Limits on short-range order in an alloy on the ruby lattice

The infinite ruby lattice has sites (−1,−1), (2,−1), (1,1), (3,1), (−1,2), (1,3), repeated with periods (5,0) and (0,5), with metric R² = x² + xy + y². A fraction θ of the sites hold solute atoms (n = 1), and the rest host atoms (n = 0). Each symmetry class of pairs has a mean P = ⟨nᵢnⱼ⟩ and a Warren–Cowley parameter α = (P − θ²)/(θ − θ²).

class | R² | example | pairs per site
1 | 3 | (2,−1) to (1,1) | 1
2 | 4 | (1,1) to (3,1) | 1
3 | 7 | (4,−1) to (1,1) | 1
4 | 9 | (−2,1) to (1,1) | 1

Bound α₄ from both sides, over all arrangements with (θ, α₁, α₂, α₃) = (1/2, −0.1, −0.1, 0.3), (1/5, 0.25, 0.2, 0.1), (1/3, −0.2, −0.5, 0.5), (2/5, 0.6, −0.3, 0.1) or (1/4, −0.1, −0.3, −0.3).

An inequality that holds in every state of a small cluster can be averaged over all the cluster's symmetry images. That makes it a linear constraint on the moments (θ, P₁, P₂, P₃, P₄) in any configuration, periodic or not. Below, a, b, c, … are the values on a cluster's sites, in order, and brackets give the classes of their pairs. Coexisting domains of periodic structures attain any weighted mean of their moments.

For (1/2, −0.1, −0.1, 0.3), P = (1 + α)/4.
Trivially P₁ ≥ 0, so α₁ ≥ −1. Let I be solute atoms only where x ≡ 2, 4 mod 5 (6-site cell), with moments (1/2, 0, 1/2, 0, 1/2). Pure I attains it.
On the pair a (2,−1), b (1,1) [in class 1], L₁ = ⟨a(1−b)⟩ = θ − P₁ ≥ 0.
P₁ = θ − L₁ ≤ 1/2, so α₁ ≤ 1. Let II be the pure host, with moments (0, 0, 0, 0, 0). Let III be the pure solute, with moments (1, 1, 1, 1, 1). The mixture (1/2) II + (1/2) III attains it.

Now fix α₁ = −0.1, so that P₁ = 9/40.
On the equilateral triangle a (1,1), b (3,1), c (1,3) [all pairs in class 2], the integer N = a+b+c has ⟨N⟩ = 3θ and ⟨N²⟩ = 3θ + 6P₂, so (N−1)(N−2) ≥ 0 gives L₂ = 1 − 3θ + 3P₂ ≥ 0.
P₂ = (3θ + L₂ − 1)/3 ≥ 1/6, so α₂ ≥ −1/3. Let IV be solute atoms only where x − y ≡ 0 mod 3 (18-site cell), with moments (1/3, 1/3, 0, 0, 1/3). Let V be solute atoms only where y ≡ 1, 4, 7, 8 mod 10 (12-site cell), with moments (1/2, 0, 1/6, 1/3, 1/2). Let VI be host atoms only where 2x − y ≡ 4 mod 5 (6-site cell), with moments (2/3, 1/2, 1/3, 1/3, 1/3). The mixture (27/100) IV + (23/50) V + (27/100) VI attains it.
On (1,1), (3,1) [in class 2], L₃ = ⟨b(1−a)⟩ = θ − P₂ ≥ 0.
P₂ = θ − L₃ ≤ 1/2, so α₂ ≤ 1. The mixture (9/40) II + (11/20) I + (9/40) III attains it.

Now fix α₂ = −0.1, so that P₁ = 9/40 and P₂ = 9/40.
On (2,−1), (1,1), (3,1) [ab in class 1; bc in 2; ac in 3], (a+b+c−1)(a+b+c−2) ≥ 0 gives L₄ = 1 − 3θ + P₁ + P₂ + P₃ ≥ 0.
P₃ = 3θ + L₄ − 1 − P₁ − P₂ ≥ 1/20, so α₃ ≥ −4/5. Let VII be solute atoms only where x + y ≡ 3, 4 mod 5 (6-site cell), with moments (1/2, 1/3, 1/6, 0, 1/6). The mixture (3/20) V + (7/40) I + (27/40) VII attains it.
On (4,−1), (1,1) [in class 3], L₅ = ⟨a(1−b)⟩ = θ − P₃ ≥ 0.
P₃ = θ − L₅ ≤ 1/2, so α₃ ≤ 1. Let VIII be solute atoms only where x + y ≡ 2, 3 mod 5 (6-site cell), with moments (1/3, 0, 0, 1/3, 0). Let IX be host atoms only where x + y ≡ 2, 3 mod 5 (6-site cell), with moments (2/3, 1/3, 1/3, 2/3, 1/3). The mixture (7/40) II + (3/20) VIII + (27/40) IX attains it.

Now fix α₃ = 0.3, so that P₁ = 9/40, P₂ = 9/40 and P₃ = 13/40.
On (1,−2), (−2,1), (1,1) [all pairs in class 4], (a+b+c−1)(a+b+c−2) ≥ 0 gives L₆ = 1 − 3θ + 3P₄ ≥ 0.
P₄ = (3θ + L₆ − 1)/3 ≥ 1/6, so α₄ ≥ −1/3. Let X be solute atoms only at (−1,−3), (−3,−1), (−1,−1), (1,1), (3,1), (1,3), (−3,4), (3,6), with periods (10,0), (0,10) (24-site cell), with moments (1/3, 0, 1/4, 0, 0). Let XI be solute atoms only where 9x − y ≡ 1, 2, 3, 4, 12, 13 mod 20 (24-site cell), with moments (1/3, 1/6, 1/4, 5/24, 0). The mixture (299/2040) VIII + (21/170) X + (28/255) XI + (49/204) VII + (155/408) IX attains it.
On (−2,1), (1,1) [in class 4], L₇ = ⟨a(1−b)⟩ = θ − P₄ ≥ 0.
P₄ = θ − L₇ ≤ 1/2, so α₄ ≤ 1. Let XII be solute atoms only where 4x − y ≡ 1, 9, 12, 13 mod 15 (18-site cell), with moments (1/3, 0, 0, 1/6, 1/3). The mixture (1/40) II + (3/20) XII + (9/40) IV + (9/20) V + (3/20) III attains it. These bounds on α₄ span 67% of a lone pair's range, −1 to 1.

For (1/5, 0.25, 0.2, 0.1), P = (1 + 4α)/25, so P₁ = 2/25, P₂ = 9/125 and P₃ = 7/125.
Trivially P₄ ≥ 0, so α₄ ≥ −1/4. Let XIII be solute atoms only where 2x + y ≡ 3 mod 5 (6-site cell), with moments (1/3, 1/6, 0, 0, 0). Let XIV be solute atoms only where 2x + y ≡ 2, 3 mod 10 (12-site cell), with moments (1/3, 1/6, 0, 1/6, 0). The mixture (2/5) II + (3/25) X + (93/500) XIII + (63/500) XIV + (21/125) XI attains it.
P₄ = θ − L₇ ≤ 1/5, so α₄ ≤ 1. The mixture (66/125) II + (57/250) IV + (39/250) V + (21/250) I + (1/250) III attains it. These bounds on α₄ span 100% of a lone pair's range, −1/4 to 1.

For (1/3, −0.2, −0.5, 0.5), P = (1 + 2α)/9, so P₁ = 1/15, P₂ = 0 and P₃ = 2/9.
Trivially P₄ ≥ 0, so α₄ ≥ −1/2. The mixture (3/5) VIII + (4/15) XIII + (2/15) XIV attains it.
On a (2,−1), b (1,1), c (3,1), d (−1,2), e (1,3), add these lines, whose means follow the arrows:
  2(a + d) → 4θ
  −(ab + bd) → −2P₁
  2(bc + be + ce) → 6P₂
  −2(ac + de) → −4P₃
  −2ad → −2P₄
Over 2⁵ states the least sum is 0, so L₈ = 2θ − P₁ + 3P₂ − 2P₃ − P₄ ≥ 0.
P₄ = 2θ − P₁ + 3P₂ − 2P₃ − L₈ ≤ 7/45, so α₄ ≤ 1/5. The mixture (4/15) XII + (8/15) VIII + (1/5) IV attains it. These bounds on α₄ span 47% of a lone pair's range, −1/2 to 1.

For (2/5, 0.6, −0.3, 0.1), P = (4 + 6α)/25, so P₁ = 38/125, P₂ = 11/125 and P₃ = 23/125.
On (−2,1), (1,1), (−1,2) [ac, bc in 1; ab in 4], (a+b−c)(a+b−c−1) ≥ 0 gives L₉ = θ − 2P₁ + P₄ ≥ 0.
P₄ = 2P₁ + L₉ − θ ≥ 26/125, so α₄ ≥ 1/5. Let XV be host atoms only where 2x + y ≡ 2, 3 mod 10 (12-site cell), with moments (2/3, 1/2, 1/3, 1/2, 1/3). The mixture (8/125) II + (39/125) XIV + (9/25) IV + (33/125) XV attains it.
On (2,−1), (3,1), (−1,2) [ab in 3; ac in 4; bc in a further class 6, with R² = 13], (b+c−a)(b+c−a−1) ≥ 0 gives θ − P₃ − P₄ + P₆ ≥ 0. On a (2,−1), b (4,−1), c (1,1), d (3,1), e (1,3) [ac, bd in 1; ab, cd, ce, de in 2; ad, bc in 3; ae, be in 6], N = c+d+e−a−b has ⟨N⟩ = θ and ⟨N²⟩ = 5θ − 4P₁ + 8P₂ − 4P₃ − 4P₆, so N(N−1) ≥ 0 gives θ − P₁ + 2P₂ − P₃ − P₆ ≥ 0. Adding these two cancels P₆ and leaves L₁₀ = 2θ − P₁ + 2P₂ − 2P₃ − P₄ ≥ 0.
P₄ = 2θ − P₁ + 2P₂ − 2P₃ − L₁₀ ≤ 38/125, so α₄ ≤ 3/5. The mixture (27/125) VIII + (81/125) IV + (9/125) IX + (8/125) III attains it. These bounds on α₄ span 24% of a lone pair's range, −2/3 to 1. They rule out α₄ = 0.

For (1/4, −0.1, −0.3, −0.3), P = (1 + 3α)/16, so P₁ = 7/160, P₂ = 1/160 and P₃ = 1/160.
Trivially P₄ ≥ 0, so α₄ ≥ −1/3. Let XVI be solute atoms only at (2,−6), (4,−3), (−1,−1), (1,1), (6,1), (−4,3), (2,4), (−2,6), (1,8), with periods (10,−10), (5,10) (36-site cell), with moments (1/4, 0, 0, 0, 0). The mixture (23/240) II + (37/60) XVI + (1/40) X + (9/40) XIII + (3/80) XIV attains it.
On a (2,−1), b (4,−1), c (1,1), d (3,1), e (−1,2), f (4,2), g (1,3), k (−1,4), l (2,4), add:
  −2(c + d + g) → −6θ
  ac + bd + ce + df + gk + gl → 6P₁
  2(ab + cd + cg + dg + ek + fl) → 12P₂
  2(ad + bc + ck + dl + eg + fg) → 12P₃
  −2(ae + bf + kl) → −6P₄
Over 2⁹ states the least sum is −2, so L₁₁ = 1 − 3θ + 3P₁ + 6P₂ + 6P₃ − 3P₄ ≥ 0.
P₄ = (1 − 3θ + 3P₁ + 6P₂ + 6P₃ − L₁₁)/3 ≤ 73/480, so α₄ ≤ 43/90. Let XVII be solute atoms only where 4x − y ≡ 1, 13 mod 15 (18-site cell), with moments (1/6, 0, 0, 0, 1/6). Let XVIII be solute atoms only at (1,−2), (1,1), (2,4), with periods (5,0), (−5,10) (12-site cell), with moments (1/4, 0, 0, 0, 1/12). Let XIX be solute atoms only where y ≡ 2, 9 mod 10 (12-site cell), with moments (1/4, 0, 1/12, 0, 1/4). The mixture (27/160) XVII + (47/80) XVIII + (3/40) XIX + (3/80) XII + (21/160) IV attains it. These bounds on α₄ span 61% of a lone pair's range, −1/3 to 1.

The searches whose results were kept took 0.3 s, with candidate clusters and inequalities already listed.